The spin of five strongly repelling electrons on the complete graph on 6 sites

The six sites have one orbital each, and the 15 bonds are 1–2–3–4–5–6, 1–3, 1–4, 1–5, 1–6, 2–4, 2–5, 2–6, 3–5, 3–6 and 4–6. The Hamiltonian is H = −t Σ hᵢⱼ + U Σ nᵢ↑nᵢ↓, where hᵢⱼ = Σσ (c†ᵢσ cⱼσ + h.c.) hops along a bond. Here t = −1, so energies are in units of |t|.

This finite Hubbard model holds five electrons, and E(S) is its lowest energy with total spin S. Which spin does the ground state have at large U, and from which U on can that be proved?

Each U that suffices for the proof is rounded up (after a tiny safety margin that can shift even round values).

The one-electron levels are −1 (five times) and 5. The fully polarized state fills the lowest five, for an energy of −5.0000 at any U. There is one hole, and the product of the matrix elements −t is positive around every loop, so Nagaoka's theorem puts that state among the lowest at U = ∞. Let T be the hopping, P project on states with no doubly occupied site, and Q = 1 − P. At U = ∞ only PTP is left.

S | multiplets in P | in Q | lowest of T | lowest of PTP
1/2 | 30 | 180 | −5.0000 | −3.0000
3/2 | 24 | 60 | −5.0000 | −4.0000
5/2 | 6 | 0 | −5.0000 | −5.0000

The sextet wins at U = ∞, and since that state feels no repulsion, its energy E* ≈ −5.0000 is an upper bound at every U. For another spin, let γ be the height of PTP above E*, and κ the depth of T below E*, so that Q(H − E*)Q ≥ U − κ. With B = QTP, the Schur complement shows that this spin lies above E* once U > κ + ‖B(PTP − E*)⁻¹B†‖, and more crudely once U > κ + ‖B‖²/γ. For S = 3/2 the crude value is about 0.0000 + 17.00/1.0000. Keeping all of QHQ gives the exact U at which the spin passes E*. Each value is rounded up and verified (0.04 s in all), and covers every larger U.

S | κ | γ | ‖B‖² | U that suffices: crude | with the resolvent | with all of QHQ
1/2 | 0.0000 | 2.0000 | 23.00 | 11.6 | 4.01 | 0.01
3/2 | 0.0000 | 1.0000 | 17.00 | 17.1 | 5.01 | 0.01

So the ground state is a sextet for every U ≥ 0.01. The five electrons all fit in the lowest, degenerate level, so κ = 0 and reversing a spin can gain no hopping energy. Each other spin starts at or above E* and is concave in U, so it lies above E* for every U > 0. This is flat-band ferromagnetism. Uncertified values of E(S) − E*, for the spins that depend on U, are:

U | S = 1/2 | S = 3/2
0.5 | 0.158 | 0.078
1 | 0.298 | 0.146
2 | 0.536 | 0.258
5 | 1.000 | 0.475
10 | 1.367 | 0.652

Other electron numbers N < 6 go the same way. Near ties at U = ∞ are left undecided.

N | E*
2 | −2.000 (S = 0 or 1, within 0.01)
3 | −3.000 (S = 1/2 or 3/2, within 0.01)
4 | −4.000 (S = 0, 1 or 2, within 0.01)